A two-electron GaN quantum dot in a magnetic field

Two electrons move in a continuous plane with ħω₀ = 5 meV of parabolic confinement and a perpendicular field of 6 T. GaN is modelled by one band with m* = 0.2, dielectric constant 9.5 and |g*| = 2, taking 1 hartree = 27211.4 meV and μ_B = 0.057884 meV/T as exact. Is the ground state a singlet or a triplet?

Bounds on ε, on energies and on the fields at which levels change order are rounded outwards (lower ones down, upper ones up). Percentages come from the printed bounds.

In meV, ½ħω_c = 0.057884 × 6/0.2 = 1.73652, ħω = √(5² + 1.73652²) = 5.29297, and the effective hartree is 27211.4 × 0.2/9.5² = 60.3023. So the relative motion is p² + r²/4 + λ/r with λ = √(60.3023/5.29297) = 3.37534. If λ/r raises its lowest level of angular momentum m by ε, the energy is 5.29297(2 + m + ε) − 1.73652m, less 2 × 0.057884 × 6 = 0.69461 for the triplets of odd m. Only m ≥ 0 can win.

In the free state, Bazley gives ε ≥ min(λ/⟨r⟩, 2), and first order ε ≤ λ⟨r⟩/(2m + 1). The tangent 1/r ≥ 3/2a − r²/2a³ leaves an oscillator.
m | ⟨r⟩ | Bazley | a | tangent | first order
0 | √(π/2) | 2.000 | 2.1 | 2.4110 + 1(√0.2711 − 1), so 1.931 | 4.231
1 | (3/2)√(π/2) | 1.795 | 2.4 | 2.1096 + 2(√0.5117 − 1), so 1.540 | 2.116
2 | (15/8)√(π/2) | 1.436 | 2.7 | 1.8752 + 3(√0.6570 − 1), so 1.306 | 1.587

Now let f be that state times n powers of r. Rayleigh–Ritz gives upper bounds, and the inner projection λ/r ≥ λ|g⟩⟨g|r|g⟩⁻¹⟨g|, on the functions g = (free Hamiltonian − energy)f, gives lower ones.
m | at λ = 0 | simple bounds | n = 8
0 | 10.586 | [21.171, 32.981] | [23.94147, 23.94148]
1 | 13.448 | [22.948, 24.648] | [23.12086, 23.12087]
2 | 17.699 | [25.299, 26.099] | [25.50740, 25.50741]
The tangent at a = 3 puts m = 3 above 26.656 even with the Zeeman term, and rises by about 2.8 for each further m. So the ground state is the m = 1 triplet, with the m = 0 singlet 0.82060 to 0.82062 meV higher. Of the listed m, the simple bounds would leave m = 0 and 1 open.

The first five m have these energies at other fields, where a higher m may lie lower.
B (T) | ħω | λ | m = 0 | m = 1 | m = 2 | m = 3 | m = 4
0 | √(25 + 0²) = 5.000 | 3.473 | [22.875, 22.876] | [24.369, 24.370] | [27.575, 27.576] | [31.494, 31.495] | [35.763, 35.764]
1.5 | √(25 + 0.4341²) = 5.019 | 3.466 | [22.944, 22.945] | [23.837, 23.838] | [26.797, 26.798] | [30.125, 30.126] | [34.151, 34.152]
3 | √(25 + 0.8683²) = 5.075 | 3.447 | [23.149, 23.150] | [23.456, 23.457] | [26.198, 26.199] | [28.967, 28.968] | [32.784, 32.785]
9 | √(25 + 2.605²) = 5.638 | 3.270 | [25.183, 25.184] | [23.287, 23.288] | [25.417, 25.418] | [26.246, 26.247] | [29.539, 29.540]
12 | √(25 + 3.473²) = 6.088 | 3.147 | [26.784, 26.785] | [23.861, 23.862] | [25.817, 25.818] | [25.826, 25.827] | [29.013, 29.014]
18 | √(25 + 5.210²) = 7.221 | 2.890 | [30.734, 30.735] | [25.870, 25.871] | [27.672, 27.673] | [26.253, 26.254] | [29.448, 29.449]

These selected pairs of levels provably change order:
m | n | between (T) | width/upper end | time
0 and 1 | 2 | 2.51 and 10.86 | 77% | 0.39 s
0 and 1 | 3 | 3.793 and 3.816 | 0.60% | 0.24 s
0 and 1 | 4 | 3.80282 and 3.80291 | 0.0024% | 0.24 s
0 and 1 | 6 | 3.80284 and 3.80285 | 0.00026% | 0.21 s
1 and 3 | 8 | 19.75087 and 19.75088 | 5.1×10⁻⁵% | 0.27 s